Sharing the field among bonds: the XYZ model in a field on a tetrahedron

Each site has a spin ½ with Pauli matrices X, Y, Z, and a string is a product of these. Enclose the lowest eigenvalue E₀ of
  (a) H = −19X₁X₂ − 3Y₁Y₂ − Z₁Z₂ − 19X₁X₃ − 3Y₁Y₃ − Z₁Z₃ − 19X₁X₄ − 3Y₁Y₄ − Z₁Z₄ − 19X₂X₃ − 3Y₂Y₃ − Z₂Z₃ − 19X₂X₄ − 3Y₂Y₄ − Z₂Z₄ − 19X₃X₄ − 3Y₃Y₄ − Z₃Z₄ − 18Z₁ − 18Z₂ − 18Z₃ − 18Z₄
  (b) H = −7X₁X₂ − 2Y₁Y₂ + 2Z₁Z₂ − 7X₁X₃ − 2Y₁Y₃ + 2Z₁Z₃ − 7X₁X₄ − 2Y₁Y₄ + 2Z₁Z₄ − 7X₂X₃ − 2Y₂Y₃ + 2Z₂Z₃ − 7X₂X₄ − 2Y₂Y₄ + 2Z₂Z₄ − 7X₃X₄ − 2Y₃Y₄ + 2Z₃Z₄ − 18Z₁ − 18Z₂ − 18Z₃ − 18Z₄
  (c) H = −5X₁X₂ − 2Y₁Y₂ − Z₁Z₂ − 3X₁X₃ − 3X₁X₄ − Y₁Y₄ − 5X₂X₃ − 2Y₂Y₃ − Z₂Z₃ − 5X₂X₄ − 2Y₂Y₄ − Z₂Z₄ − 3X₃X₄ − Y₃Y₄ − 8Z₁ − 2Z₂ − 8Z₃ − 6Z₄
  (d) H = −2X₁X₂ + Z₁Z₂ − 5X₁X₃ − 5X₁X₄ − 5X₂X₃ − 5X₂X₄ − 2X₃X₄ + Z₃Z₄ − 8Z₁ − 8Z₂ − 8Z₃ − 8Z₄

Bounds are rounded outwards (lower ones down, upper ones up). Percentages come from the rounded numbers as printed.

(a) Giving each term its own lowest eigenvalue, E₀ ≥ −210. On one bond, ZZ = q = ±1 is conserved, so YY = −qXX and the second Z is q times the first. That leaves two anticommuting strings, so xXX + yYY + zZZ with fields −b and −b′ has the lowest level qz − √((x − qy)² + (b + qb′)²), listed below for q = 1 and then −1. Each site's field may be divided among its bonds so as to raise the total. Split H into the left sides of
  −19X₁X₂ − 3Y₁Y₂ − Z₁Z₂ − 6Z₁ − 6Z₂ ≥ min(−1 − √(16² + 12²), 1 − √(22² + 0²)) = −21
  −19X₁X₃ − 3Y₁Y₃ − Z₁Z₃ − 6Z₁ − 6Z₃ ≥ −21
  −19X₁X₄ − 3Y₁Y₄ − Z₁Z₄ − 6Z₁ − 6Z₄ ≥ −21
  −19X₂X₃ − 3Y₂Y₃ − Z₂Z₃ − 6Z₂ − 6Z₃ ≥ −21
  −19X₂X₄ − 3Y₂Y₄ − Z₂Z₄ − 6Z₂ − 6Z₄ ≥ −21
  −19X₃X₄ − 3Y₃Y₄ − Z₃Z₄ − 6Z₃ − 6Z₄ ≥ −21
So E₀ ≥ −126.

Both values of q tie on every bond, as these fields are tuned to make a product state exact. With ⟨Z⟩ = 1/3 and ⟨X⟩ = 2√2/3 on every site, ⟨H⟩ = −114·(8/9) − 6·(1/9) − 72·(1/3) = −126. The bounds meet, so E₀ = −126.

(b) Term by term, E₀ ≥ −138. Split H into the left sides of
  −7X₁X₂ − 2Y₁Y₂ + 2Z₁Z₂ − 6Z₁ − 6Z₂ ≥ min(2 − √(5² + 12²), −2 − √(9² + 0²)) = −11
  −7X₁X₃ − 2Y₁Y₃ + 2Z₁Z₃ − 6Z₁ − 6Z₃ ≥ −11
  −7X₁X₄ − 2Y₁Y₄ + 2Z₁Z₄ − 6Z₁ − 6Z₄ ≥ −11
  −7X₂X₃ − 2Y₂Y₃ + 2Z₂Z₃ − 6Z₂ − 6Z₃ ≥ −11
  −7X₂X₄ − 2Y₂Y₄ + 2Z₂Z₄ − 6Z₂ − 6Z₄ ≥ −11
  −7X₃X₄ − 2Y₃Y₄ + 2Z₃Z₄ − 6Z₃ − 6Z₄ ≥ −11
So E₀ ≥ −66.

With ⟨Z⟩ = 2/3 and ⟨X⟩ = √5/3 on every site, ⟨H⟩ = −42·(5/9) + 12·(4/9) − 72·(2/3) = −66. The bounds meet, so E₀ = −66.

(c) Term by term, E₀ ≥ −59. Split H into the left sides of
  −5X₁X₂ − 2Y₁Y₂ − Z₁Z₂ − 5Z₁ − (1/2)Z₂ ≥ min(−1 − √(3² + (11/2)²), 1 − √(7² + (9/2)²)) = 1 − √277/2
  −3X₁X₃ − Z₁ − (3/2)Z₃ ≥ min(−√(3² + (5/2)²), −√(3² + (1/2)²)) = −√61/2
  −3X₁X₄ − Y₁Y₄ − 2Z₁ − (3/2)Z₄ ≥ min(−√(2² + (7/2)²), −√(4² + (1/2)²)) = −√65/2
  −5X₂X₃ − 2Y₂Y₃ − Z₂Z₃ − Z₂ − (7/2)Z₃ ≥ min(−1 − √(3² + (9/2)²), 1 − √(7² + (5/2)²)) = 1 − √221/2
  −5X₂X₄ − 2Y₂Y₄ − Z₂Z₄ − (1/2)Z₂ − (7/2)Z₄ ≥ min(−1 − √(3² + 4²), 1 − √(7² + 3²)) = 1 − √58
  −3X₃X₄ − Y₃Y₄ − 3Z₃ − Z₄ ≥ min(−√(2² + 4²), −√(4² + 2²)) = −2√5
So E₀ ≥ −32.7789.

For an upper bound, take these blocks side by side (unnormalized, with Z = 1 on ↑):
  5|↑↑⟩ + 2|↑↓⟩ + 2|↓↑⟩ + |↓↓⟩ on sites 1 and 3, with ⟨X₁⟩ = ⟨Z₁⟩ = ⟨X₃⟩ = ⟨Z₃⟩ = 12/17, ⟨Y₁⟩ = ⟨Y₃⟩ = 0, ⟨X₁X₃⟩ = 9/17
  6|↑↑⟩ + 3|↑↓⟩ + 4|↓↑⟩ + 2|↓↓⟩ on sites 2 and 4, with ⟨X₂⟩ = 12/13, ⟨Y₂⟩ = ⟨Y₄⟩ = ⟨Y₂Y₄⟩ = 0, ⟨Z₂⟩ = 5/13, ⟨X₄⟩ = 4/5, ⟨Z₄⟩ = 3/5, ⟨X₂X₄⟩ = 48/65, ⟨Z₂Z₄⟩ = 3/13
A term's mean is the product of its parts' means in the blocks. This gives ⟨H⟩ = −5·(12/17)·(12/13) − (12/17)·(5/13) − 3·(9/17) − 3·(12/17)·(4/5) − 5·(12/13)·(12/17) − (5/13)·(12/17) − 5·(48/65) − 3/13 − 3·(12/17)·(4/5) − 8·(12/17) − 2·(5/13) − 8·(12/17) − 6·(3/5) ≤ −31.6217.

Hence −32.7789 ≤ E₀ ≤ −31.6217, a gap of 3.7% of the trial energy's depth below the spectrum's mean (at 0). Numerically (uncertified) E₀ ≈ −31.7691, so the lower bound has 87% of the slack.

(d) Term by term, E₀ ≥ −58. Split H into the left sides of
  −2X₁X₂ + Z₁Z₂ − (3/2)Z₁ − 2Z₂ ≥ min(1 − √(2² + (7/2)²), −1 − √(2² + (1/2)²)) = −1 − √17/2
  −5X₁X₃ − 4Z₁ − (5/2)Z₃ ≥ min(−√(5² + (13/2)²), −√(5² + (3/2)²)) = −√269/2
  −5X₁X₄ − (5/2)Z₁ − (7/2)Z₄ ≥ min(−√(5² + 6²), −√(5² + 1²)) = −√61
  −5X₂X₃ − (5/2)Z₂ − 4Z₃ ≥ −√269/2
  −5X₂X₄ − (7/2)Z₂ − (5/2)Z₄ ≥ −√61
  −2X₃X₄ + Z₃Z₄ − (3/2)Z₃ − 2Z₄ ≥ −1 − √17/2
So E₀ ≥ −2 − √17 − 2√61 − √269 ≥ −38.1449.

For an upper bound, start from the state with Z₁ = Z₂ = Z₃ = Z₄ = 1. With c = cos θ and s = sin θ, U = exp(iθG/2) has U†PU = cP + i·sPG if P anticommutes with G. Apply U in turn for
  G = Y₁X₄, c₁ = 12/13, s₁ = −5/13
  G = Y₂X₄, c₂ = 12/13, s₂ = −5/13
  G = X₂Y₃, c₃ = 12/13, s₃ = −5/13
  G = Y₁X₃, c₄ = 12/13, s₄ = −5/13
Only products of the fixed strings have nonzero means in the starting state, so ⟨X₁X₂⟩ = s₁s₂c₄ + c₁s₃s₄ = 600/2197, ⟨Z₁Z₂⟩ = ⟨Z₃Z₄⟩ = c₁c₂c₃c₄ = 20736/28561, ⟨X₁X₃⟩ = −s₁s₂s₃c₄ − c₁s₄ = 11640/28561, ⟨X₁X₄⟩ = −s₁c₄ − c₁s₂s₃s₄ = 11640/28561, ⟨X₂X₃⟩ = −s₃ = 5/13, ⟨X₂X₄⟩ = −s₂ = 5/13, ⟨X₃X₄⟩ = s₂s₃ = 25/169, ⟨Z₁⟩ = c₁c₄ − s₁s₂s₃s₄ = 23711/28561, ⟨Z₂⟩ = c₂c₃ = 144/169, ⟨Z₃⟩ = c₃c₄ = 144/169, ⟨Z₄⟩ = c₁c₂ = 144/169. This gives ⟨H⟩ = −2·(600/2197) + 20736/28561 − 5·(11640/28561) − 5·(11640/28561) − 5·(5/13) − 5·(5/13) − 2·(25/169) + 20736/28561 − 8·(23711/28561) − 8·(144/169) − 8·(144/169) − 8·(144/169) ≤ −34.4028.

Hence −38.1449 ≤ E₀ ≤ −34.4028, a gap of 11% of the trial energy's depth below the spectrum's mean (at 0). Numerically E₀ ≈ −35.6630, so the lower bound has 66% of the slack.